Two-sided bounds for a Dirac particle in the Deutsch potential

In the continuum in three dimensions (ħ = c = 1, unit mass), the radial Dirac equations are G′ + κG/r = (1 + E − V)F and F′ − κF/r = (1 − E + V)G, with V = −0.9(1 − e^(−0.2r))/r. Bound the lowest level above −1 for κ = −3 (3d5/2), κ = 2 (3d3/2) and κ = −4 (4f7/2). Errors are relative to the binding energy 1 − E.

Bounds are rounded outwards (lower ones down, upper ones up). Errors come from the printed numbers.

Eliminating F shows that Q = ∫[(G′ + κG/r)²/(1 + E − V) + (1 − E + V)G²] dr vanishes on an eigenfunction. Its denominator is positive for E > −1, as V ≤ 0. Completing the square with any guess y(r) for −F/G gives Q ≥ ∫(1 + y²)(L − E)G² dr, where L = V + (1 − y² + y′ − 2κy/r)/(1 + y²). So E ≥ inf L. Since Q falls as E rises, any G with Q < 0 at a trial energy under 1 puts a level below it (Talman's minimax). Averages are taken in G². From a simple start, and with coefficients from convex optimization, each step adds the term that does best and can be rounded and proved in interval arithmetic, with near ties going to the shorter formula. A few of the others, picked by rank, are compared with it, using unrounded and uncertified optima. The tables give L at a few radii, the lower bound's error, and the time to round and prove it. Errors are measured from the middle of a validated node count's interval.

Take κ = −3 (3d5/2). As V ≥ −0.9/r, E ≥ √(1 − (0.9/3)²) ≥ 0.9539 (30%).
1. With y = 0.11, L = V + (0.9879 + 0.66/r)/1.0121 ≥ 0.9621, tightest at r ≈ 13.
2. Adding r/√(100 + r²) removes 94% of the error. That gain would be 95% as large with e^(−0.1r) and 46% with 1/(2 + r). With y = 0.0165 + 0.1111r/√(100 + r²), y′ + 6y/r = 0.099/r + 0.2222(350 + 3r²)/(100 + r²)^(3/2) and L ≥ 0.96446, tightest at r ≈ 4.8 and 15.
3. Adding r/√(400 + r²) removes 90% of the error. That gain would be 95% as large with e^(−0.1r) and 55% with r/(5 + r). With y = 0.0228 + 0.08945r/√(100 + r²) + 0.01987r/√(400 + r²), y′ + 6y/r = 0.1368/r + 0.1789(350 + 3r²)/(100 + r²)^(3/2) + 0.03974(1400 + 3r²)/(400 + r²)^(3/2) and L ≥ 0.964596, tightest at r ≈ 7.9, 16 and 37.
4. Adding r/(25 + r²) removes 84% of the error. That gain would be 90% as large with e^(−0.2r) and 2.0% with 1/(20 + r). With y = 0.0043 + 0.0952r/√(100 + r²) + 0.03095r/√(400 + r²) + 0.11651r/(25 + r²), y′ + 6y/r = 0.0258/r + 0.1904(350 + 3r²)/(100 + r²)^(3/2) + 0.0619(1400 + 3r²)/(400 + r²)^(3/2) + 0.58255(35 + r²)/(25 + r²)² and L ≥ 0.9646093, tightest at r ≈ 6.5, 14 and 29.
A node count gives 0.96461177 < E < 0.96461178.
step | L(6) | L(10) | L(15) | L(21) | L(30) | error | time
1 | 0.9800 | 0.9635 | 0.9626 | 0.9649 | 0.9679 | 7.1% | 20 ms
2 | 0.96462 | 0.96469 | 0.96447 | 0.96466 | 0.96516 | 0.43% | 0.1 s
3 | 0.964727 | 0.964607 | 0.964598 | 0.964603 | 0.964602 | 0.045% | 0.2 s
4 | 0.9646102 | 0.9646141 | 0.9646097 | 0.9646137 | 0.9646096 | 0.0070% | 0.4 s
G = r³ e^(−0.22r) has ⟨V⟩ ≈ −0.0590308 and ⟨0.22²/(1.96489 − V)⟩ ≈ 0.0239160, whose sum is below −0.03511, so E ≤ 0.96489 (0.79%). G = r³ e^(−0.251√(r² + 64)) has ⟨V⟩ ≈ −0.058858237 and ⟨(0.251r/√(64 + r²))²/(1.964614 − V)⟩ ≈ 0.023472191, whose sum is below −0.035386, so E ≤ 0.964614 (0.0063%). The Schrödinger equation gives about 0.964843, rest mass included, which these bounds exclude even without the node count.

Take κ = 2 (3d3/2).
1. With y = −2.33/r + 0.1, y′ − 4y/r = 11.65/r² − 0.4/r and L ≥ 0.9613, tightest at r ≈ 13.
2. Adding e^(−0.1r) removes 93% of the error. That gain would be 99% as large with r/√(100 + r²). With y = −2.33/r + 0.1248 − 0.104e^(−0.1r), y′ − 4y/r = 11.65/r² − 0.4992/r + 0.0104(40 + r)e^(−0.1r)/r and L ≥ 0.96405, tightest at r ≈ 11 and 27.
3. Adding r/√(25 + r²) removes 90% of the error. That gain would be 93% as large with r/(4 + r²). With y = −2.2/r + 0.015 − 0.1024e^(−0.1r) + 0.10547r/√(25 + r²), y′ − 4y/r = 11/r² − 0.06/r + 0.01024(40 + r)e^(−0.1r)/r − 0.10547(75 + 4r²)/(25 + r²)^(3/2) and L ≥ 0.964232, tightest at r ≈ 11 and 20.
A node count gives 0.96425269 < E < 0.96425270.
step | L(6) | L(10) | L(15) | L(21) | L(30) | error | time
1 | 0.9789 | 0.9626 | 0.9619 | 0.9649 | 0.9687 | 8.3% | 70 ms
2 | 0.96644 | 0.96409 | 0.96416 | 0.96413 | 0.96408 | 0.57% | 0.1 s
3 | 0.964304 | 0.964236 | 0.964245 | 0.964233 | 0.964421 | 0.058% | 0.3 s
G = r³ e^(−0.22r) has ⟨V⟩ ≈ −0.0590308 and ⟨(5/r − 0.22)²/(1.96451 − V)⟩ ≈ 0.0235393, whose sum is below −0.03549, so E ≤ 0.96451 (0.72%). G = r³ e^(−0.254√(r² + 64)) has ⟨V⟩ ≈ −0.059309463 and ⟨(5/r − 0.254r/√(64 + r²))²/(1.9642543 − V)⟩ ≈ 0.023563672, whose sum is below −0.0357457, so E ≤ 0.9642543 (0.0045%).

Take κ = −4 (4f7/2). As V ≥ −0.9/r, E ≥ √(1 − (0.9/4)²) ≥ 0.9743 (9.3%).
1. With y = 0.1, L = V + (0.99 + 0.8/r)/1.01 ≥ 0.97556, tightest at r ≈ 18.
2. Adding r e^(−0.2r) removes 90% of the error. That gain would be 73% as large with r/√(400 + r²). With y = 0.104 − 0.0151r e^(−0.2r), y′ + 8y/r = 0.832/r + 0.00302(r − 45)e^(−0.2r) and L ≥ 0.976403, tightest at r ≈ 25.
3. Adding r/(1 + r²) removes 60% of the error. That gain would be 79% as large with r/(2 + r). With y = 0.1091 − 0.0087r e^(−0.2r) − 0.151r/(1 + r²), y′ + 8y/r = 0.8728/r + 0.00174(r − 45)e^(−0.2r) − 0.151(9 + 7r²)/(1 + r²)² and L ≥ 0.976457, tightest at r ≈ 14 and 26.
A node count gives 0.976492894 < E < 0.976492896.
step | L(9) | L(15) | L(22) | L(30) | L(40) | error | time
1 | 0.98474 | 0.97599 | 0.97579 | 0.97668 | 0.97751 | 4.0% | 10 ms
2 | 0.977303 | 0.976460 | 0.976422 | 0.976460 | 0.976763 | 0.38% | 0.1 s
3 | 0.977167 | 0.976463 | 0.976465 | 0.976468 | 0.976537 | 0.15% | 0.2 s
G = r⁴ e^(−0.2r) has ⟨V⟩ = −1261/29160 ≈ −0.04324417 and ⟨0.2²/(1.976561 − V)⟩ ≈ 0.01980481, whose sum is below −0.023439, so E ≤ 0.976561 (0.29%). G = r^4.62 e^(−0.229r) has ⟨V⟩ ≈ −0.0430421018 and ⟨(0.62/r − 0.229)²/(1.9764933 − V)⟩ ≈ 0.0195353566, whose sum is below −0.0235067, so E ≤ 0.9764933 (0.0017%).

Without the node counts, the best bounds above put E(2) − E(−3) between −0.000382 and −0.000355, which fixes the sign of this spin–orbit splitting, and E(−4) − E(2) between 0.012202 and 0.012262.